Weighted clusters for the spin-1/2 Heisenberg model on the stacked triangular lattice, J = (1, 0.3)

Spins 1/2 sit on the infinite stacked triangular lattice (identical layers directly above each other). Its 3D cell has one site (A), and A(1,0,0) is A shifted by (1,0,0) cells. Each cell's four bonds form two symmetry classes:
class 1, J₁ = 1: A–A(1,0,0), A–A(0,1,0), A–A(1,−1,0) (in a layer, making sheets)
class 2, J₂ = 0.3: A–A(0,0,1) (between layers, making chains)
H = Σ J Sᵢ·Sⱼ counts each bond once, with ħ = 1. Bound the ground-state energy per site, e.

Bounds are rounded outwards (lower ones down, upper ones up), and a tiny safety margin can shift even round values. Unless stated otherwise, gaps and percentages come from the printed numbers.

Let c₁, c₂ be the means of ⟨S·S⟩ over each class. Then e = 3c₁ + 0.3 c₂. Adding angular momenta shows 6c₁ + 2c₂ ≥ −5/2 on an eight-arm star and 3c₁ ≥ −3/4 on a triangle (A, A(1,0,0), A(0,1,0)). Multiplying by 0.15 and 0.7 and summing gives e ≥ −0.9000.

Any state bounds e from above. These repeat a unit along the given cell vectors, perhaps with commuting or disjoint gates on top, so that interval arithmetic can evaluate them on the infinite lattice.
optimized unit | repeated by | e ≤
six unentangled spins | (2,−1,0) (1,1,0) (0,0,2) | −0.45 + 10⁻⁶
six spins with 24 commuting gates exp(−iθSᶻSᶻ), one a bond, in local axes | (2,−1,0) (1,1,0) (0,0,2) | −0.5590
one 12-site cluster | (2,0,1) (2,−2,−1) (0,2,−1) | −0.5146
one 11-site cluster joined by two 4-site and one 3-site gate | (2,−1,0) (1,−2,2) (0,2,1) | −0.5488

For Anderson's cluster bound, spread one cell's total couplings, 3 for c₁ and 0.3 for c₂, over the matching terms in a cluster, to make an operator W. Averaged over its symmetry copies, ⟨W⟩ = e in the ground state, so e ≥ λ for its lowest eigenvalue λ. The weights can be tuned, and other terms added with weights that cancel over equivalent places, since neither changes that average. These are six of 44 clusters tried with tuned weights, each the best trade-off of bound and simplicity in its size range, except V, picked as a weaker contrast:
I, a class-2 bond with three of its 14 neighbours: A, A(0,0,1), A(−1,0,0), A(0,−1,0), A(−1,1,0)
II, a class-2 bond with six of its 14 neighbours: A, A(0,0,1), A(−1,0,0), A(0,−1,0), A(−1,1,0), A(0,1,0), A(1,−1,0), A(1,0,0)
III, a class-1 bond with nine of its twelve neighbours: A, A(1,0,0), A(−1,0,0), A(0,1,0), A(1,−1,0), A(0,−1,0), A(−1,1,0), A(1,1,0), A(2,−1,0), A(0,0,1), A(0,0,−1)
IV, A with its eight neighbours and three further sites: A, A(−1,0,0), A(0,−1,0), A(−1,1,0), A(1,0,0), A(0,1,0), A(1,−1,0), A(0,0,1), A(0,0,−1), A(−2,0,0), A(−1,−1,0), A(−2,1,0)
V, A with its eight neighbours and four further sites: A, A(0,0,1), A(0,0,−1), A(0,0,2), A(0,0,−2), A(0,0,3), A(0,0,−3), A(1,0,0), A(−1,0,0), A(0,1,0), A(0,−1,0), A(1,−1,0), A(−1,1,0)
VI, a class-1 bond with its twelve neighbours and two further sites: A, A(1,0,0), A(0,1,0), A(1,−1,0), A(−1,0,0), A(2,0,0), A(−2,0,0), A(3,0,0), A(0,−1,0), A(1,1,0), A(−1,1,0), A(2,−1,0), A(0,0,1), A(0,0,−1), A(1,0,1), A(1,0,−1)

The table has certified lower bounds on e, with the number of free weights in brackets. The gap is from a row's best bound to the best trial state's energy, relative to that energy's magnitude, 0.5590.
cluster | sites | bonds by class | equal weights | tuned weights | added pair terms | added four-site terms | gap | seconds
I | 5 | 5+1 | −1.0849 | −0.8298 (2) | −0.8181 (3) | −0.8043 (4) | 44% | <0.1
II | 8 | 12+1 | −0.9257 | −0.6986 (1) | none free | none free | 25% | 0.3
III | 11 | 16+2 | −0.8378 | −0.6825 (8) | −0.6772 (20) | not run | 21% | 0.8
IV | 12 | 19+2 | −0.8270 | −0.6773 (10) | −0.6690 (25) | not run | 20% | 1
V | 13 | 12+6 | −0.8887 | −0.6849 (3) | −0.6801 (7) | −0.6798 (25) | 22% | 2
VI | 16 | 23+4 | −0.9269 | −0.6697 (7) | −0.6578 (21) | not run | 18% | 32
On VI, tuned weights close 70% of the gap from −0.9269 and added pair terms 3.2%. The 12 sites of IV beat the 13 of V by 0.0108.

Number the sites of VI from 1 to 16. Each row's terms share its weight evenly.
for | terms | equal weight | mean in a ground state of that W | tuned weight
c₁ | 1–2 | 3/23 | −0.443 | 0.38
c₁ | 1–3, 1–4, 2–3, 2–4 | 12/23 | −0.072 | 1
c₁ | 1–5, 2–6 | 6/23 | −0.081 | 0.37
c₁ | 1–9, 1–11, 2–10, 2–12 | 12/23 | −0.105 | 0.76
c₁ | 3–10, 3–11, 4–9, 4–12 | 12/23 | −0.428 | 0.26
c₁ | 5–7, 6–8 | 6/23 | −0.509 | 0
c₁ | 5–9, 5–11, 6–10, 6–12 | 12/23 | −0.297 | 0.23
c₁ | 13–15, 14–16 | 6/23 | −0.679 | 0
c₂ | 1–13, 1–14, 2–15, 2–16 | 0.3 | −0.225 | 0.3
Equal weights let c₁ be −0.679 on 13–15 but −0.072 on the equivalent 1–3. Tuning gives these two terms the weights 0 and 0.25, and both means become −0.201 in a mixture of the tuned W's lowest states. For total Sᶻ = 0, 1, 2, 3, 4, W's lowest levels are −0.6699, −0.6699, −0.6699, −0.6693, −0.6623, and no other sector goes below the least of them. With these rounded weights, interval Cholesky factorization proves W ≥ −0.6700, so e ≥ −0.6700. The table's −0.6697 comes from a separate certificate, with the weights tuned to seven decimals.

That optimum still tells apart operators that the lattice makes equivalent. Added terms equalize the sets (a), (b) and (c) in turn, each the best of up to four tried, using ten of the 14 further free weights.
set | added terms | mean just before its turn | weight
(a) | S·S on 1–6, 2–5 | −0.050 | 0.093
(a) | S·S on 1–7, 2–8 | 0.080 | 0.033
(a) | S·S on 3–9, 3–12, 4–10, 4–11 | −0.104 | −0.049
(a) | S·S on 9–12, 10–11 | −0.148 | −0.077
(b) | S·S on 1–15, 1–16, 2–13, 2–14 | 0.124 | −0.076
(b) | S·S on 3–13, 3–14, 3–15, 3–16, 4–13, 4–14, 4–15, 4–16 | 0.072 | −0.149
(b) | S·S on 5–13, 5–14, 6–15, 6–16 | 0.093 | 0.094
(b) | S·S on 9–13, 9–14, 10–15, 10–16, 11–13, 11–14, 12–15, 12–16 | 0.148 | 0.131
(c) | S·S on 1–10, 1–12, 2–9, 2–11 | 0.199 | −0.083
(c) | S·S on 3–4 | 0.205 | 0.004
(c) | S·S on 3–5, 3–6, 4–5, 4–6 | 0.215 | 0.074
(c) | S·S on 7–9, 7–11, 8–10, 8–12 | 0.219 | 0.014
(c) | S·S on 9–11, 10–12 | 0.215 | −0.009
The nine earlier weights are now 0.393, 1.015, 0.405, 0.764, 0.217, 0.015, 0.166, 0.025, 0.3. With this rounding, W ≥ −0.6590, so e ≥ −0.6590, a gain of 0.011. With unrounded weights, the three steps bring 49.5%, 43.5% and 7.0% of the gain. The table's −0.6578 comes from a separate certificate, with all 21 free weights tuned to seven decimals.

The best lower bound is the table's entry for VI with added pair terms, whose certificate isn't printed. So −0.6578 ≤ e ≤ −0.5590, which is 0.1090 to 0.2078 below the unentangled state's −0.45. Diagonalizing 12 sites with periods (2,0,1) (2,−2,−1) (0,2,−1) gives an uncertified −0.6377.
uncertified mean | optimum of cluster VI | best trial state | difference × coefficient in e
c₁ | −0.1971 | −0.1665 | 0.0918
c₂ | −0.2220 | −0.1985 | 0.0071
The last column adds up to 0.0989, which differs from cluster VI's gap of 0.0988 owing to rounding.

Retuning cluster IV, without added terms, at other values of J₂ gives these bounds, beside its uncertified means:
J₂ | e ≥ | c₁ | c₂
−0.3 | −0.6782 | −0.20 | 0.22
−0.1 | −0.6377 | −0.21 | 0.18
0.1 | −0.6341 | −0.21 | −0.17
0.5 | −0.7342 | −0.19 | −0.31
0.7 | −0.7998 | −0.19 | −0.35
1.1 | −0.9484 | −0.17 | −0.39
Used as a trial state at another J₂, the original ground state has energy e + (c₂)(J₂ − 0.3), which can't be below that row's bound. Since e ≤ −0.5590, J₂ = 1.1 gives c₂ ≥ (−0.9484 + 0.5590)/0.8 ≥ −0.487 and J₂ = −0.1 gives c₂ ≤ (−0.6377 + 0.5590)/(−0.4) ≤ 0.197.